H₂⁺ at a bond length of 1.5 in a trap, lowest σu state: a lower bound from the local energy, built term by term

An electron moves around two fixed nuclei on the z axis: A, of charge 1, at z = −0.75, and B, of charge 1, at z = 0.75. Its distances are a from A, b from B and r from the origin. A harmonic trap of frequency 1 is centred on the origin. E is the lowest level with angular momentum 0 about the z axis that is odd in z. In atomic units, without the constant Coulomb energy between A and B,
  H = −∇²/2 + V, with V = −1/a − 1/b + r²/2.
A large variational calculation gives E ≈ 0.51457 (computed). The task is to prove a lower bound without a basis set.

Use the prolate spheroidal coordinates λ = 2(a + b)/3 and μ = 2(a − b)/3, and let p = λ² − μ², so that λ ≥ 1, −1 ≤ μ ≤ 1 and V = 9(−1 + λ² + μ²)/32 − 8λ/(3p). The lowest state is unique and has no nodes beyond those that its symmetry forces, so it is χ times a function of λ and μ that is even in μ, where χ = z. As ∇²χ = 0, ∇²(χf) = χΔf, where Δf = ∇²f + 2∇χ·∇f/χ. Then
  |∇λ|² = 16(λ² − 1)/(9p), |∇μ|² = 16(1 − μ²)/(9p), ∇λ·∇μ = 0, Δλ = 64λ/(9p) − 32/(9λp), Δμ = 32/(9μp) − 64μ/(9p).

The local energy of φ = χ exp(−S) is
  W = Hφ/φ = V + ΔS/2 − |∇S|²/2.
For any state ψ of this form, integration by parts gives ⟨ψ|H − W|ψ⟩ = ∫|∇ψ − ψ∇φ/φ|²/2 ≥ 0, so E ≥ inf W (Barta's inequality). Here S must be finite inside the region. It may have cusps, but no kink across a surface, which would add a delta function to W. W is concave in the coefficients of S, so optimizing them is a convex problem with one constraint for each configuration, and only a few constraints are active. Adding a multiple of f to S changes W at the rate Δf/2 − ∇S·∇f. It can raise the best bound by at most its coefficient times the sum of these rates, weighted by the active constraints' Lagrange multipliers. Limits are for ε → 0⁺. Where W diverges, the constraint is that its leading coefficient is not negative, and the rates are those of that coefficient. The rates use the printed coefficients. Multipliers and optimized values are only computed. The multipliers add up to 1, apart from those where W diverges, and negligible ones are left out. “Proved” means that W ≥ the bound, with its denominators cleared, was verified rigorously for all configurations by Bernstein subdivision. Proved bounds are rounded down, and the gaps and their percentages come from the bounds and E as printed.

Start with S = αλ, for which
  W = −16α/(9λp) − 8α²(λ² − 1)/(9p) + 9(−1 + λ² + μ²)/32 + 8(4α − 3)λ/(9p).
With α = 1.63, E ≥ 0.23 is proved, which leaves a gap of 0.28 to the computed E.
At the optimum, the active constraints are:
  (1) λ = 1.75, μ = 0 (in the midplane): W = −88α²/147 + 5248α/3087 − 10147/10752, multiplier 0.88
  (2) λ = 1, μ = 0 (between A and B, in the midplane): W = 16α/9 − 8/3, multiplier 0.12
Constraint (1) lies on μ = 0, where
  W = −16α/(9λ³) − 8α²(λ² − 1)/(9λ²) + 8(4α − 3)/(9λ) + 9(λ² − 1)/32.

Each new term comes from a scan of simple ones, with constants sized from the variational wave function. Every candidate in turn is added, with all the coefficients roughly optimized, and one is picked by how much of the gap it closes, with a penalty for a long Δf. The other candidates shown are sampled afterwards, favouring those that gain, but leaving out any that beat it or nearly tie. Pairs of the candidates shown are tried too, though some may be skipped. A pair is kept only if it looks clearly better than those tried that include the term picked and have no tiny coefficient. The search also tries dropping a term that it added earlier, or changing any constant in it. These tries are reported only when they are adopted.

Round 1. About 50 candidates are tried for a term βf, including these:
  f = ln(10 + λ² − μ²), Δf = (64(λ² − μ² − λ⁴ + μ⁴)/(10 + λ² − μ²)² − 32(6 − 5λ² − 5μ²)/(10 + λ² − μ²))/(9p).
  f = ln(0.5 + μ²), Δf = (32(3 − 5μ²)/(0.5 + μ²) + 64(μ⁴ − μ²)/(0.5 + μ²)²)/(9p).
  f = ln(3 + λ² − μ²), Δf = (64(λ² − μ² − λ⁴ + μ⁴)/(3 + λ² − μ²)² − 32(6 − 5λ² − 5μ²)/(3 + λ² − μ²))/(9p).
  f = ln(0.5 + λ²μ²), Δf = 64(3 + 2λ²μ²)/(9(1 + 2λ²μ²)²).
  f = ln(0.2 + μ²), Δf = (32(3 − 5μ²)/(0.2 + μ²) + 64(μ⁴ − μ²)/(0.2 + μ²)²)/(9p).
  f = λμ⁴, Δf = 32(10λμ² − μ⁴/λ − 12λμ⁴)/(9p).
With all the coefficients optimized again:
  f | rates at (1), (2) | weighted sum | best β | bound
  ln(10 + λ² − μ²) | −0.15, −0.16 | −0.15 | −0.39 | 0.284
  ln(0.5 + μ²) | 3.5, 11 | 4.4 | 0.040 | 0.327
  ln(3 + λ² − μ²) | −0.43, −0.44 | −0.43 | −0.18 | 0.285
  ln(0.5 + λ²μ²) | 11, 11 | 11 | 0.027 | 0.314
  ln(0.2 + μ²) | 8.7, 27 | 11 | 0.030 | 0.319
  λμ⁴ | 0, 0 | 0 | no gain (meaning under about 1% of what is left to gain)
Keep ln(0.5 + μ²), so that S = αλ + β ln(0.5 + μ²).
With β = 0.04 and α = 1.56, E ≥ 0.326 is proved, which leaves a gap of 0.19.
At the optimum, the active constraints are:
  (1) λ = 1.71, μ = 0.69 (0.77 from B): multiplier 0.98
  (2) λ = 1, μ = 0.69 (between A and B, 0.23 from B): multiplier 0.02
  (3) λ = 1 + ε, μ = 1 (at B): εW → 8α/9 − 32β/27 − 4/3, multiplier 0.061
Constraint (2) lies on λ = 1, where
  W = 9μ²/32 + 8(2α − 3)/(9(1 − μ²)) + 32β/(9(1 − μ²)(0.5 + μ²)) − 64βμ²/(9(1 − μ²)(0.5 + μ²)) + 16β/(9(0.5 + μ²)) − 32(β² + β)μ²/(9(0.5 + μ²)²).

Round 2. About 50 candidates are tried for a term γf, including these:
  f = ln(5 + λ + μ) + ln(5 + λ − μ), Δf = (−32/(λ(5 + λ + μ)) + 32/(μ(5 + λ + μ)) + 64(λ − μ)/(5 + λ + μ) + 16(μ² − λ²)/(5 + λ + μ)² − 32/(λ(5 + λ − μ)) − 32/(μ(5 + λ − μ)) + 64(λ + μ)/(5 + λ − μ) + 16(μ² − λ²)/(5 + λ − μ)²)/(9p).
  f = ln(10 + λ² − μ²).
  f = ln(5 + λ), Δf = (−32/(λ(5 + λ)) + 64λ/(5 + λ) − 16(λ² − 1)/(5 + λ)²)/(9p).
  f = ln(1 + λ²), Δf = (32(5λ² − 3)/(1 + λ²) + 64(λ² − λ⁴)/(1 + λ²)²)/(9p).
With all the coefficients optimized again:
  f | rates at (1), (2), (3) | weighted sum | best γ | bound
  ln(5 + λ + μ) + ln(5 + λ − μ) | −0.078, 1.1, 0.36 | −0.032 | −0.85 | 0.343
  ln(10 + λ² − μ²) | −0.0098, 0.44, 0.36 | 0.021 | no gain
  ln(5 + λ) | −0.034, 0.57, 0.15 | −0.013 | −5.7 | 0.367
  ln(1 + λ²) | −0.28, 3.4, 0.89 | −0.15 | −0.75 | 0.398
Keep ln(1 + λ²), so that S = αλ + β ln(0.5 + μ²) + γ ln(1 + λ²).
With γ = −0.7, β = 0.05 and α = 2.28, E ≥ 0.391 is proved, which leaves a gap of 0.12.
At the optimum, the active constraints are:
  (1) λ = 2.02, μ = 0.7 (0.99 from B): multiplier 0.8
  (2) λ = 1, μ = 0.7 (between A and B, 0.23 from B): multiplier 0.2

Round 3. About 45 candidates are tried for a term δf, including these:
  f = λμ², Δf = 32(3λ − μ²/λ − 3λμ²)/(9p).
  f = ln(3 + λ²), Δf = (32(5λ² − 3)/(3 + λ²) + 64(λ² − λ⁴)/(3 + λ²)²)/(9p).
  f = μ⁴/λ², Δf = 32(10μ²/λ² − μ⁴/λ⁴ − 15μ⁴/λ²)/(9p).
  f = λ/(2 + λ), Δf = −64(2 − 4λ² − λ³)/(9λ(2 + λ)³(λ² − μ²)).
With all the coefficients optimized again:
  f | rates at (1), (2) | weighted sum | best δ | bound
  λμ² | 0.072, 3.4 | 0.74 | 0.0028 | 0.399
  ln(3 + λ²) | −0.531, 1.74 | −0.077 | −1.3 | 0.480
  μ⁴/λ² | 0.30, 3.5 | 0.94 | 0.0019 | 0.399
  λ/(2 + λ) | −0.155, 0.775 | 0.031 | 3.0 | 0.467
Keep ln(3 + λ²), so that S = αλ + β ln(0.5 + μ²) + γ ln(1 + λ²) + δ ln(3 + λ²).
With δ = −1.3, γ = −1.06, β = 0.06 and α = 3.327, E ≥ 0.479 is proved, which leaves a gap of 0.036.
At the optimum, the active constraints are:
  (1) λ = 2.2, μ = 0.7 (1.1 from B): multiplier 0.51
  (2) λ = 1.27, μ = 0.7 (0.43 from B): multiplier 0.49

Round 4. Try other constants in the term ln(0.5 + μ²), written as ln(k + μ²):
  k = 0.1: 0.455
  k = 0.2: 0.465
  k = 1: 0.489
  k = 3: 0.487
Keep k = 1, so that S = αλ + β ln(1 + μ²) + γ ln(1 + λ²) + δ ln(3 + λ²).
With δ = −1.3, γ = −1.06, β = 0.09 and α = 3.322, E ≥ 0.488 is proved, which leaves a gap of 0.027.
At the optimum, the active constraints are:
  (1) λ = 2.19, μ = 0.72 (1.1 from B): multiplier 0.52
  (2) λ = 1.27, μ = 0.72 (0.41 from B): multiplier 0.48

Round 5. About 35 candidates are tried for a term ηf, including these:
  f = ln(4 + μ) + ln(4 − μ), Δf = −32(16 − 27μ² + μ⁴)/(3(λ² − μ²)(μ² − 16)²).
  f = μ²/(0.5 + μ²), Δf = 64(3 − 7μ² − 2μ⁴)/(9(1 + 2μ²)³(λ² − μ²)).
  f = μ²/λ, Δf = 32(1/λ − 2μ²/λ)/(3p).
  f = ln(2 + λ + μ) + ln(2 + λ − μ), Δf = (−32/(λ(2 + λ + μ)) + 32/(μ(2 + λ + μ)) + 64(λ − μ)/(2 + λ + μ) + 16(μ² − λ²)/(2 + λ + μ)² − 32/(λ(2 + λ − μ)) − 32/(μ(2 + λ − μ)) + 64(λ + μ)/(2 + λ − μ) + 16(μ² − λ²)/(2 + λ − μ)²)/(9p).
  f = μ⁶, Δf = 32(7μ⁴ − 9μ⁶)/(3p).
  f = 1/λ², Δf = −32(1/λ⁴ + 1/λ²)/(9p).
One more from the sample is left out, because its weighted sum of rates is unreliable.
With all the coefficients optimized again:
  f | rates at (1), (2) | weighted sum | best η | bound
  ln(4 + μ) + ln(4 − μ) | −0.010, −0.040 | −0.024 | −0.20 | 0.4923
  μ²/(0.5 + μ²) | −0.13, −0.49 | −0.30 | −0.015 | 0.4937
  μ²/λ | 0.27, 0.29 | 0.28 | 0.0092 | 0.4908
  ln(2 + λ + μ) + ln(2 + λ − μ) | −0.69, 0.65 | −0.047 | −0.070 | 0.4912
  μ⁶ | 0.76, 3.0 | 1.8 | 0.0011 | 0.4906
  1/λ² | 0.43, −0.10 | 0.18 | 0.057 | 0.4959
Keep 1/λ², so that S = αλ + β ln(1 + μ²) + γ ln(1 + λ²) + δ ln(3 + λ²) + η/λ².
With η = 0.06, δ = −2, γ = −0.91, β = 0.09 and α = 3.623, E ≥ 0.4952 is proved, which leaves a gap of 0.019.
At the optimum, the active constraints are:
  (1) λ = 1.39, μ = 0.73 (0.50 from B): multiplier 0.54
  (2) λ = 2.33, μ = 0.72 (1.2 from B): multiplier 0.41
  (3) λ = 1, μ = 0.72 (between A and B, 0.21 from B): multiplier 0.05

Round 6. About 35 candidates are tried for a term ζf, including these:
  f = 1/(5 + λ + μ) + 1/(5 + λ − μ), Δf = (32/(λ(5 + λ + μ)²) − 32/(μ(5 + λ + μ)²) + 64(μ − λ)/(5 + λ + μ)² + 32(λ² − μ²)/(5 + λ + μ)³ + 32/(λ(5 + λ − μ)²) + 32/(μ(5 + λ − μ)²) − 64(λ + μ)/(5 + λ − μ)² + 32(λ² − μ²)/(5 + λ − μ)³)/(9p).
  f = ln(4 + μ) + ln(4 − μ).
  f = μ²/λ², Δf = 32(3/λ² − μ²/λ⁴ − 6μ²/λ²)/(9p).
  f = μ⁴/λ².
  f = ln(0.5 + μ²).
  f = ln(10 + λ² − μ²).
  f = μ²/(5 + λ), Δf = (32(3 − 5μ²)/(5 + λ) + 32μ²/(λ(5 + λ)²) − 64λμ²/(5 + λ)² + 32μ²(λ² − 1)/(5 + λ)³)/(9p).
With all the coefficients optimized again:
  f | rates at (1), (2), (3) | weighted sum | best ζ | bound
  1/(5 + λ + μ) + 1/(5 + λ − μ) | −0.025, 0.064, −0.20 | 0.0027 | 0.59 | 0.4972
  ln(4 + μ) + ln(4 − μ) | −0.025, −0.0089, −0.091 | −0.022 | −0.20 | 0.4994
  μ²/λ² | 0.40, 0.23, −2.5 | 0.19 | 0.0022 | 0.4962
  μ⁴/λ² | 0.96, 0.20, 3.0 | 0.75 | 0.0011 | 0.4966
  ln(0.5 + μ²) | −0.25, −0.050, −0.51 | −0.18 | −0.035 | 0.5014
  ln(10 + λ² − μ²) | 0.21, −0.43, 0.56 | −0.035 | −0.10 | 0.4981
  μ²/(5 + λ) | 0.048, 0.033, 0.16 | 0.047 | 0.078 | 0.4985
Keep ln(0.5 + μ²), so that S = αλ + β ln(1 + μ²) + γ ln(1 + λ²) + δ ln(3 + λ²) + η/λ² + ζ ln(0.5 + μ²).
With ζ = −0.035, η = 0.06, δ = −2, γ = −0.92, β = 0.1346 and α = 3.629, E ≥ 0.5007 is proved, which leaves a gap of 0.014.

In all, S = 3.629λ + 0.1346 ln(1 + μ²) − 0.92 ln(1 + λ²) − 2 ln(3 + λ²) + 0.06/λ² − 0.035 ln(0.5 + μ²)
gives E ≥ 0.5007. The gap is 4.9% of the first one. Optimized, all the terms give 0.5014, and leaving out one that was added earlier would give:
  without ln(1 + μ²): 0.486
  without ln(1 + λ²): 0.444
  without ln(3 + λ²): 0.474
  without 1/λ²: 0.494